Four strictly correlated electrons in a dome-shaped dot

In the continuous plane, four electrons have a density ρ ∝ √(1 − r²/4) for r < 2. Pairs at distance d repel with w = 1/d. V is the least mean repulsion of any plan, a joint distribution of the 4 positions with density ρ.

Bounds on V are rounded outwards (lower ones down, upper ones up), and percentages come from the printed numbers unless stated otherwise.

A first bound uses only ∫r²ρ = 4·1.6 = 6.4. As Σ_{i<j} d² = 4Σ|r_i|² − |Σr_i|², the mean d² of the 6 pairs is at most (2/3)·6.4 ≈ 4.27, and since w is falling and convex in d², V is at least 6 times w at that d²: V ≥ 2.90.

Upper bounds. The mean number N(r) within r is 1, 2, … at r = 0.836, 1.22, 1.55. Cut ρ into 1600 thin annuli of equal weight, deal them into 400 equally likely configurations, optimize each one's angles and rotate it at random. Placing electrons at N(r) = t, 1 + t, 2 + t, … for 0 < t < 1 gives V ≤ 3.26436, the zigzag t, 2 − t, 2 + t, 4 − t gives 3.22271, and annealing the deal gives 3.21967 (3 s).

Lower bounds. Suppose w ≥ g = u(r) + u(r′) + Σ_{l≤L} K_l(r, r′) cos lθ at all radii and mutual angles θ, where each kernel K_l is positive semidefinite. Summed over all pairs and self-pairs, its term is a sum of squared multipole moments, which average at least those of ρ (zero for l > 0). So V ≥ 3∫ρu + ½∬ρρK₀ − ½Σ∫ρK_l(r, r). A semidefinite program finds g in 16 radial splines, and interval arithmetic checks it everywhere, lowering it slightly where needed. Gaps to the best plan are relative to its repulsion:
L | unknowns | V ≥ | gap | time | g at r = r′ = 1.2
0 | 136 | 2.68154 | 17% | 5 s | 0.417
1 | 272 | 3.16680 | 1.6% | 6 s | 0.575 + 0.193 cos θ
2 | 408 | 3.21740 | 0.071% | 6 s | 0.640 + 0.276 cos θ + 0.052 cos 2θ
3 | 544 | 3.21749 | 0.068% | 5 s | 0.640 + 0.275 cos θ + 0.052 cos 2θ
Terms of g under 0.0005 in size are left out.

So 3.21749 ≤ V ≤ 3.21967. What follows is uncertified. In the best plan, multipole fluctuations account for 3% of the unrounded gap (l = 0), 10% (l = 1), 7% (l = 2) and 5% (l = 3). The rest is any other l, w − g on the plan's pairs, and discretization.

The bound's derivative approximates the Kantorovich potential v = δV/δρ; a trap −v would balance the repulsion. The last three columns are averages over the best plan, for an electron at r and for the count within r:
r | N(r) | ρ | v − v(1.9) | r² × outward force | distance to nearest neighbour | count's variance
0.37 | 0.20 | 0.47 | 1.04 | 0.06 | 1.5 | 0.16
0.64 | 0.60 | 0.45 | 0.885 | 0.27 | 1.6 | 0.24
0.84 | 1.01 | 0.43 | 0.746 | 0.50 | 1.6 | 0.14
1 | 1.40 | 0.41 | 0.631 | 0.73 | 1.6 | 0.38
1.1 | 1.67 | 0.40 | 0.557 | 0.88 | 1.6 | 0.27
1.3 | 2.24 | 0.36 | 0.407 | 1.30 | 1.5 | 0.36
1.4 | 2.54 | 0.34 | 0.332 | 1.46 | 1.5 | 0.39
1.6 | 3.14 | 0.29 | 0.190 | 1.74 | 1.6 | 0.13
1.7 | 3.42 | 0.25 | 0.123 | 1.86 | 1.7 | 0.24
1.9 | 3.88 | 0.15 | 0 | 2.08 | 1.9 | 0.11

How closely the rounded series for g follow w at r = r′ = 1.2:
θ | w | L = 1 | L = 2 | L = 3
15° | 3.192 | 0.761 | 0.952 | 0.951
30° | 1.610 | 0.742 | 0.905 | 0.904
45° | 1.089 | 0.711 | 0.835 | 0.834
60° | 0.833 | 0.672 | 0.752 | 0.752
75° | 0.684 | 0.625 | 0.666 | 0.666
90° | 0.589 | 0.575 | 0.588 | 0.588
105° | 0.525 | 0.525 | 0.524 | 0.524
120° | 0.481 | 0.479 | 0.476 | 0.477
150° | 0.431 | 0.408 | 0.427 | 0.428
180° | 0.417 | 0.382 | 0.416 | 0.417

Each program's dual is a relaxed pair distribution. In any plan 4 + 2⟨Σ_{i<j} cos lθ⟩ is a mean square, but these distributions need to keep it nonnegative only for l ≤ L:
l | L = 1 | L = 2 | L = 3 | plan
1 | 0.1 | 0.2 | 0.2 | 0.1
2 | −5 | 0.2 | 0.2 | 0.1
3 | 14 | 1.7 | 1.6 | 1.6
4 | 6 | 13 | 13 | 12
5 | −6 | −1.3 | −1.4 | 1.3
6 | 8 | 2.6 | 2.6 | 1.5

Some of the plan's configurations, as radii and angles from the outermost, with their repulsion before rounding:
2.0 at 0°, 1.3 at 134°, 1.2 at 242°, 0.26 at 20°: repulsion 3.14
1.8 at 0°, 1.4 at 163°, 1.1 at 263°, 0.45 at 71°: repulsion 3.19
1.8 at 0°, 1.4 at 171°, 0.98 at 269°, 0.58 at 76°: repulsion 3.22
1.8 at 0°, 1.3 at 176°, 0.91 at 273°, 0.69 at 79°: repulsion 3.22
1.8 at 0°, 1.3 at 180°, 0.82 at 277°, 0.79 at 82°: repulsion 3.23